Ground-state phase diagram of the Ising model on the square lattice of alternating rows

The infinite square lattice of alternating rows consists of the integer points (x, y), of type A for even y and B for odd y, with metric R² = x² + y². Each site has a spin σ = ±1, and H = Σ J σᵢσⱼ, counting each pair once, with couplings labelled by symmetry class.

class | R² | example | pairs per site
1 | 1 | (0,0) to (0,1), A–B | 1
1′ | 1 | (0,0) to (1,0), A–A | 1/2
1″ | 1 | (0,1) to (1,1), B–B | 1/2
3 | 4 | (0,0) to (0,2), A–A, ends share 1 class-1 neighbour | 1/2

Bound the ground-state energy per site, E₀, for all real J₁, J₁′, J₁″ and J₃.

With spatial averages C = ⟨σᵢσⱼ⟩, the energy per site is E = J₁C₁ + (1/2)J₁′C₁′ + (1/2)J₁″C₁″ + (1/2)J₃C₃. An inequality that holds in every state of a small cluster can be averaged over all the cluster's symmetry images. That makes it a linear constraint on these moments in any configuration, periodic or not. Below, a, b, c, … are the values on a cluster's sites, in order, and brackets give the classes of their pairs.

On the straight row a (0,0), b (0,1), c (0,2) [ab, bc in class 1; ac in 3], ⟨(a−b+c)²⟩ = 3 − 4C₁ + 2C₃ ≥ 1, as the sum is odd, so L₁ = 1 − 2C₁ + C₃ ≥ 0.
On the sites of L₁, (a+b+c)² ≥ 1 gives L₂ = 1 + 2C₁ + C₃ ≥ 0.
On the square a (1,0), b (0,0), c (0,1), d (1,1) [bc, da in 1; ab in 1′; cd in 1″], one of a = b, b = c, c ≠ d, d = a must fail. Their failure rates obey (1 − C₁′)/2 + 2(1 − C₁)/2 + (1 + C₁″)/2 ≥ 1, or L₃ = 2 − 2C₁ − C₁′ + C₁″ ≥ 0.
On the square a (1,0), b (1,1), c (0,1), d (0,0) [ab, cd in 1; da in 1′; bc in 1″], one of a = b, b = c, c = d, d ≠ a must fail. Their failure rates obey 2(1 − C₁)/2 + (1 − C₁″)/2 + (1 + C₁′)/2 ≥ 1, or L₄ = 2 − 2C₁ + C₁′ − C₁″ ≥ 0.
On the sites of L₃, one of a = b, b ≠ c, c ≠ d, d ≠ a must fail. Their failure rates obey (1 − C₁′)/2 + 2(1 + C₁)/2 + (1 + C₁″)/2 ≥ 1, or L₅ = 2 + 2C₁ − C₁′ + C₁″ ≥ 0.
On the sites of L₃, one of a ≠ b, b ≠ c, c = d, d ≠ a must fail. Their failure rates obey (1 + C₁′)/2 + 2(1 + C₁)/2 + (1 − C₁″)/2 ≥ 1, or L₆ = 2 + 2C₁ + C₁′ − C₁″ ≥ 0.

These, with the obvious 1 + C₁′ ≥ 0, 1 − C₁′ ≥ 0, 1 + C₁″ ≥ 0, 1 − C₁″ ≥ 0 and 1 − C₃ ≥ 0, enclose a polytope with 10 vertices. As E is linear, its least value at a vertex bounds E₀ from below.

vertex | k with Lₖ = 0 | C₁ | C₁′ | C₁″ | C₃ | E
I | 1, 3, 4 | 1 | 1 | 1 | 1 | (2J₁ + J₁′ + J₁″ + J₃)/2
II | 2, 5, 6 | −1 | 1 | 1 | 1 | (J₁′ + J₁″ + J₃ − 2J₁)/2
III | 1, 3, 4 | 1 | −1 | −1 | 1 | (2J₁ − J₁′ − J₁″ + J₃)/2
IV | 1, 2 | 0 | 1 | 1 | −1 | (J₁′ + J₁″ − J₃)/2
V | 3, 5 | 0 | 1 | −1 | 1 | (J₁′ − J₁″ + J₃)/2
VI | 4, 6 | 0 | −1 | 1 | 1 | (J₁″ + J₃ − J₁′)/2
VII | 1, 2, 4, 6 | 0 | −1 | 1 | −1 | (J₁″ − J₁′ − J₃)/2
VIII | 1, 2 | 0 | −1 | −1 | −1 | (−J₁′ − J₁″ − J₃)/2
IX | 2, 5, 6 | −1 | −1 | −1 | 1 | (J₃ − 2J₁ − J₁′ − J₁″)/2
X | 1, 2, 3, 5 | 0 | 1 | −1 | −1 | (J₁′ − J₁″ − J₃)/2

Periodic structures realize these:
I: σ = +1 everywhere.
II: σ = −1 on type A and σ = +1 on type B.
III: σ = −1 only where x ≡ 0 mod 2 (4-site cell).
IV: σ = +1 only where y ≡ 0 mod 4 (4-site cell).
V: σ = +1 only where 2x + y ≡ 1 mod 4 (4-site cell).
VI: σ = −1 only at (0,0), with periods (2,0), (0,2) (4-site cell).
VII: σ = +1 only where 2x + y ≡ 0 mod 4 (4-site cell).
VIII: σ = −1 only where 2x + y ≡ 0, 1 mod 4 (4-site cell).
IX: σ = −1 only where x + y ≡ 0 mod 2 (4-site cell).
X: σ = −1 only where 4x + y ≡ 0, 1, 3, 4 mod 8 (8-site cell).

As all 10 are realized, the bound is always exact. A realized vertex is a ground state wherever no adjacent vertex (in brackets) is lower, for example:
VIII: J₁ + J₃ ≥ 0 (III), J₁″ ≥ 0 (VII), J₃ ≥ J₁ (IX), J₁′ ≥ 0 (X).
IX: J₁′ + J₁″ ≥ 0 (II), J₁ ≥ 0 (III), J₁ + J₁′ ≥ 0 (V), J₁ + J₁″ ≥ 0 (VI), J₁ + J₁″ ≥ J₃ (VII), J₁ ≥ J₃ (VIII), J₁ + J₁′ ≥ J₃ (X).
X: J₁ + J₁″ + J₃ ≥ 0 (I), J₁″ + J₃ ≥ J₁ (II), J₁ + J₃ ≥ J₁′ (III), J₁″ ≥ 0 (IV), J₃ ≥ 0 (V), J₁′ ≤ 0 (VIII), J₃ ≥ J₁ + J₁′ (IX).

The last table starts from the box in which each moment has its own range, and admits the Lₖ by cluster size. It counts the region's vertices and those that a structure realizes. The searches whose results were kept took 0.4 s.

inequalities | vertices | realized | relative volume
none | 16 | 4 | 2.40
up to 3 sites | 12 | 8 | 1.20
up to 4 sites | 10 | 10 | 1.00